Nucleation of superconductivity in a film in a stepped magnetic field

The linearized Ginzburg–Landau operator H = −∂²/∂x² + (−i∂/∂y − A(x))² acts in the continuum strip, with ∂ψ/∂x = 0 at x = 0 and ∂ψ/∂x = 0 at x = 2. The field B = A′ is 2 for 0 < x < 1.5 and 1 for 1.5 < x < 2, and A(0) = 0. Enclose E, the bottom of the spectrum.

Bounds are rounded outwards (lower ones down, upper ones up), and the least values of G and the parabolas' minima are rounded down. Gaps come from the printed numbers.

Here A = 2x and x + 1.5 in turn. For ψ = e^(iky)f(x), the potential for f is (A − k)², with lowest level E(k).

From above, take f = 13 + 24x − 4x² on 0 < x < 2.
x | ∫f² | ∫f′² | ∫Af² | ∫A²f²
0 to 1.5 | 6339/5 | 504 | 49131/20 | 191979/35
1.5 to 2 | 13669/15 | 152/3 | 356459/120 | 8149583/840
The best k is ⟨A⟩ ≈ 2.490535, with energy 0.2545 + 6.9695 − 6.2028, so E ≤ 1.022.

At k = 2.6, for any continuous F, expanding ∫(f′ + Ff)² ≥ 0 bounds E(k) by the least of G = F′ − F² + (A − 2.6)².
x | F | G | least
0 to 0.25 | −3.08x | 3.68 − 10.4x − 5.4864x² | 0.737
0.25 to 0.5 | −0.55 − 0.88x | 5.5775 − 11.368x + 3.2256x² | 0.699
0.5 to 0.75 | −1.15 + 0.32x | 5.7575 − 9.664x + 3.8976x² | 0.701
0.75 to 1 | −1.54 + 0.84x | 5.2284 − 7.8128x + 3.2944x² | 0.710
1 to 1.25 | −1.62 + 0.92x | 5.0556 − 7.4192x + 3.1536x² | 0.691
1.25 to 1.5 | −1.62 + 0.92x | 5.0556 − 7.4192x + 3.1536x² | 0.709
1.5 to 1.75 | −1.14 + 0.6x | 0.5104 − 0.832x + 0.64x² | 0.702
1.75 to 2 | −0.58 + 0.28x | 1.1536 − 1.8752x + 0.9216x² | 0.694
The boundary terms have the right sign, as F(0) = 0 ≥ 0 and F(2) = −0.02 ≤ 0, so E(2.6) ≥ 0.691, against an uncertified estimate of 0.944.

A ranges from 0 to 3.5, and beyond those k the potential only rises. In between, E(k) − k² is a minimum of functions linear in k, so it's concave and lies above its chords. Fine step potentials bound E(k) at each node:
k | E(k) ≥ | parabola below E back to the last node (rounded) | its minimum
0 | 1.990 | – | –
1.2 | 1.087 | k² − 1.9525k + 1.9900 | 1.036 at 0.98
1.8 | 1.069 | k² − 3.0300k + 3.2830 | 0.987 at 1.52
2.3 | 0.984 | k² − 4.2700k + 5.5150 | 0.956 at 2.14
2.52 | 0.949 | k² − 4.9791k + 7.1459 | 0.948 at 2.49
2.6 | 0.943 | k² − 5.1950k + 7.6900 | 0.942 at 2.598
2.67 | 0.942 | k² − 5.2843k + 7.9221 | 0.941 at 2.642
2.8 | 0.953 | k² − 5.3854k + 8.1921 | 0.941 at 2.69
3.5 | 1.388 | k² − 5.6786k + 9.0130 | 0.951 at 2.84
The weakest stretch, 2.6 to 2.67, gives E ≥ 0.941.

Finite elements at k = 2.649 give E ≤ 0.94257. Adding nodes where the bound is weakest, with each E(k) bounded to five places:
nodes | weakest k | lower | gap/max abs(B) | seconds
2 | 1.84 | −1.4 | 1.2 | 0.04
4 | 1.16 | 0.65 | 0.15 | 0.07
7 | 2.52 | 0.9368 | 0.0029 | 0.1
11 | 2.65 | 0.94232 | 1.3e-4 | 0.2
12 | 2.65 | 0.94242 | 7.5e-5 | 0.2
With 12 nodes, the parabolas stay above the unrounded upper bound outside [2.6, 2.67], so any minimizing k lies there.

At k = 2.649, ⟨x⟩ ≈ 1.38, ⟨(A − k)²⟩ ≈ 0.577 and E″ ≈ 0.90, and the regions hold 0.5346 and 0.4654 of the state (uncertified). The commutator bound H ≥ B ≥ 1 is false here, as it omits a boundary term.